The Hartree–Fock weight in triplet GaN, from energy moments

GaN has a bond of 2.02 Å, with z pointing from Ga to N. Ĥ is the Coulomb Hamiltonian of 8 electrons (30 more are frozen) in 8 orbitals: 8σ² 9σ² 10σ² 4π² of Hartree–Fock (ROHF) in cc-pVTZ, and the 3 virtual combinations closest to the STO-3G space. Its rounded integrals define a finite-basis problem, not the continuum one. Energies are in mEh, with totals counted from E(ROHF) = −1977.678 Eh. The spin-averaged Fock levels are 8σ −932 (85% on N), 9σ −479 (51% on Ga), 10σ −318 (65% on Ga), 4π −148 (95% on N), 5π 136 (96% on Ga) and 11σ 341 (72% on Ga). Percentages are uncertified weights of orbitals on atoms and, below, of vectors in excitations i → a of the ROHF determinant (only the largest are listed).

ψ is the lowest of 584 ³A₂ states (in C₂v), with energy E₀. Bound w = |⟨Φ|ψ⟩|², for the ROHF determinant Φ, from its Lanczos coefficients a_k (diagonal) and b_k, which encode its energy moments, and a sharp floor under the second level. Bounds are rounded outwards. Widths are taken from the printed bounds; other table entries, intermediate steps and diagnostics use unrounded values.

As exceptions, (V/D)², the share of the variance and the share of the slack come from the printed numbers.

The second ³A₂ level (69% 10σ² → 4π 5π), rounded down, is β = 160. A verified Cholesky factorization of Ĥ − β plus a rank-one term proves that only ψ lies below it (this step needs the whole matrix, and is not timed below). So w is Φ's whole weight below 160. These are the heaviest excitations in ψ, each with the norm V and mean energy D of its part of ĤΦ, and the first-order weight (V/D)² (all uncertified):
excitation | coupling V | energy D | (V/D)² | weight in ψ
9σ 10σ → 5π² | 70 | 787 | 0.0079 | 0.013
10σ² → 5π² | 54 | 501 | 0.012 | 0.0099
10σ² → 11σ² | 74 | 835 | 0.0079 | 0.0065
9σ² → 5π² | 62 | 895 | 0.0048 | 0.0063
10σ 4π → 5π 11σ | 54 | 834 | 0.0042 | 0.0041

Their V² make up 54% of the variance, b₁² = 192.85². With a₁ = 0, Cantelli's inequality gives w ≥ 160²/(160² + 192.85²) ≈ 0.407. Next, a₂ = 1025.21, so the Ritz values are 512.605 ∓ √(512.605² + 192.85²) = −35.08 and 1060.29. As E₀ is below the first, averaging (Ĥ − 1060.29)² in Φ gives w ≤ (192.85² + 1060.29²)/1095.37² ≈ 0.968 (Gauss). For the other side, the pivots of the Lanczos matrix minus β start from d₁ = −160, with d₂ = 1025.21 − 160 + 192.85²/160 = 1097.7. Closing the chain with a* = β + b₂²/d₂ = 160 + 546.02²/1097.7 = 431.6 makes β an eigenvalue, with the levels −73.2, 160 and 1370.1 (Gauss–Radau) and the lowest eigenvector (1, −0.3797, 0.4107). No spectrum with these moments has less weight below β (Chebyshev–Markov–Stieltjes), so w ≥ 1/(1 + 0.3797² + 0.4107²) ≈ 0.761.

Repeating this for 10 steps (1 ms to find a_k and b_k), the lowest levels also enclose E₀ (Lehmann, Ritz). The last column uses the uncertified w = 0.93814:
k | a_k | b_k | d_k | a* | E₀ ≥ | E₀ ≤ | w ≥ | w ≤ | width/(1 − w)
1 | 0 | 193 | −160 | −72 | −232.5 | 0 | 0.407 | 1 | 9.6
2 | 1025 | 546 | 1098 | 432 | −73.3 | −35.0 | 0.761 | 0.968 | 3.3
3 | 1683 | 824 | 1251 | 702 | −51.7 | −41.6 | 0.877 | 0.952 | 1.2
4 | 2228 | 1131 | 1526 | 998 | −46.7 | −43.2 | 0.914 | 0.945 | 0.50
5 | 2535 | 1230 | 1537 | 1145 | −45.2 | −43.8 | 0.927 | 0.942 | 0.24
6 | 2929 | 1309 | 1783 | 1121 | −44.62 | −44.12 | 0.9338 | 0.9396 | 0.094
7 | 3395 | 1970 | 2273 | 1867 | −44.42 | −44.19 | 0.9360 | 0.9390 | 0.048
8 | 3572 | 1231 | 1705 | 1049 | −44.325 | −44.238 | 0.9372 | 0.9386 | 0.023
9 | 2445 | 1106 | 1397 | 1037 | −44.290 | −44.257 | 0.93777 | 0.93830 | 0.0086
10 | 2474 | 1146 | 1437 | 1074 | −44.277 | −44.264 | 0.93798 | 0.93821 | 0.0037

At k = 3, 82% of the slack is in the lower bound, whose spectrum puts 0.092 at 160. The true second level has no weight, and the heaviest excited levels have 0.0058 at 295 (56% 10σ → 11σ), 0.0095 at 474 (57% 9σ → 11σ) and 0.0067 at 624 (24% 9σ 10σ → 5π²), uncertified. Lowering β to 58 or −3 would leave w ≥ 0.732 or 0.323. Knowing E₀ = −44.27 would give Eckart's w ≥ 160/204.27 ≈ 0.783, and Gordon's w ≤ 1/(1 + (44.27/192.85)²) ≈ 0.950, and then [0.909, 0.942] at k = 2, [0.9304, 0.9395] at k = 3 and [0.9353, 0.9387] at k = 4.

Varying Ga–N, with new orbitals each time:
Ga–N | b₁ | a₂ | b₂ | β | w ≥ (Cantelli) | w at k = 2 | w later | heaviest excitation
1.80 Å | 191 | 1130 | 587 | 162 | 0.417 | [0.774, 0.974] | [0.9451, 0.9476] at k = 7 | 1.5% 10σ² → 5π²
2.02 Å | 193 | 1025 | 546 | 160 | 0.407 | [0.761, 0.968] | [0.9360, 0.9390] at k = 7 | 1.3% 9σ 10σ → 5π²
2.40 Å | 187 | 835 | 463 | 142 | 0.365 | [0.727, 0.957] | [0.9130, 0.9162] at k = 8 | 1.9% 10σ² → 11σ²
2.70 Å | 182 | 732 | 416 | 118 | 0.296 | [0.679, 0.948] | [0.8816, 0.8847] at k = 9 | 3.5% 10σ → 11σ
3.20 Å | 175 | 644 | 370 | 60 | 0.105 | [0.504, 0.940] | [0.7973, 0.8012] at k = 11 | 10% 10σ → 11σ

So w falls at each step from 1.80 Å to 3.20 Å.